The ground-state spin of spins 1 on a polyhedron of 8 quadrilaterals and 4 pentagons

All 16 sites have spin s = 1. H = Σ J Sᵢ·Sⱼ over 26 bonds:
J = 3 on the path 1–2–…–12, 1–4, 1–10, 3–6, 4–11, 5–12, 6–14, 7–15, 9–15, 10–16, 13–14, 13–16, 14–15, 15–16
J = 2 on 2–8, 12–13
Without diagonalizing, which total spin from 0 to 16 has the least energy E(S)? M is the total Sᶻ.

Bounds are rounded outwards (lower ones down, upper ones up). Differences and the percentage come from the printed bounds.

Lieb–Mattis fails on the loop 1–2–8–9–10–1, with its 5 antiferromagnetic bonds. A best collinear state turns 2, 4, 6, 8, 10, 12, 13, 15 down and frustrates 2–8, 12–13, for an energy −76 + 2×4 = −68 and |M| = 0. A matrix-product state certifies E(0) ≤ −87.829. Any sector with a lower bound above that is out.

Split H − 12M into solvable pieces, whose minima add up to a lower bound. S(A) sums the spins on the sites A, and a ⊗ b → c gives the sizes of two spins and of their sum. M′ is a piece's own M:
  S₁·S₂ − 2M′ is least at 1 ⊗ 1 → 1: −1 − 2×1 = −3; likewise S₂·S₃, S₅·S₁₂, S₇·S₈, S₈·S₉, S₁₁·S₁₂, S₁₃·S₁₄ and S₁₃·S₁₆
  2 S₂·S₈ − 4M′ is least at 1 ⊗ 1 → 1: 2×(−1) − 4×1 = −6; likewise S₁₂·S₁₃
  2 S₆·S(3,7) − 4M′ is least at 1 ⊗ 2 → 1: 2×(−3) − 4×1 = −10; likewise S₆·S(5,14), S₁₀·S(1,9) and S₁₀·S(11,16)
  2 S(1,3)·S(2,4) − 4M′ is least at 2 ⊗ 2 → 1: 2×(−5) − 4×1 = −14; likewise S(4,12)·S(5,11), S(7,9)·S(8,15) and S(13,15)·S(14,16)
  S(1,11)·S(4,10) − 2M′ is least at 2 ⊗ 2 → 1: −5 − 2×1 = −7; likewise S(3,5)·S(4,6), S(6,15)·S(7,14) and S(9,16)·S(10,15)
Bonds in several pieces get their full J: 2 + 1 = 3 on 1–2, 1–4, 1–10 (and bonds equivalent by symmetry). The pieces' fields total 2×4 + 2×2 = 12 on every site. The sum is −8×3 − 2×6 − 4×10 − 4×14 − 4×7 = −160, so at M = S, E(S) ≥ −160 + 12S. That reaches −87.829 at S ≈ 6.01, and excludes S ≥ 7.

A moment bound minimizes ⟨H⟩ requiring only ⟨O†O⟩ ≥ 0 for spin polynomials O of a given degree (at degree 3, scalars and vectors on connected sites), and that S² acts as S(S+1) in the moments used. Optimality adds two facts about a sector's lowest state: ⟨[H, Sᵢ·Sⱼ×Sₖ]⟩ = 0, and ⟨[O, [H, O]]⟩ ≥ 0 for O = Σ c Sᵢ·Sⱼ. Certified bounds on E(S) (costs are for S = 0), with a dash where one wasn't run:
S | multiplets | degree 1 (24 moments, <0.1 s) ≥ | degree 2 (1038, 2 s) ≥ | + optimality (1038, 4 s) ≥ | + degree 3 (4395, 39 s) ≥ | trial ≤
0 | 227,475 | −136.001 | −88.971 | −88.711 | −88.073 | −87.829
1 | 625,992 | −136.290 | −88.381 | −88.009 | −87.144 | −86.498
2 | 877,320 | −134.197 | −86.246 | – | – | –
3 | 945,504 | −131.056 | −82.926 | – | – | –
4 | 854,880 | −126.867 | −78.394 | – | – | –
5 | 669,240 | −121.630 | −72.620 | – | – | –
6 | 459,576 | −115.344 | −65.616 | – | – | –
The spins not listed are already excluded.

Degree 1 removes none; degree 2 removes S = 2 to 6; optimality removes none; degree 3 removes S = 1. E(0) is enclosed to 0.244 (0.28% of 87.829). So the ground state has S = 0, as the collinear state suggests. The lowest level of another spin lies between −87.144 + 87.829 = 0.685 and −86.498 + 88.073 = 1.575 higher. In H − hM, no higher spin crosses before h = 0.685.

Uncertified, symmetrized ⟨Sᵢ·Sⱼ⟩ at S = 0 in the last relaxation (trial state in brackets), for one bond of each symmetry class: −1.44 (−1.43) on 1–2, −1.19 (−1.19) on 1–4, −1.10 (−1.10) on 1–10, 0.33 (0.37) on 2–8.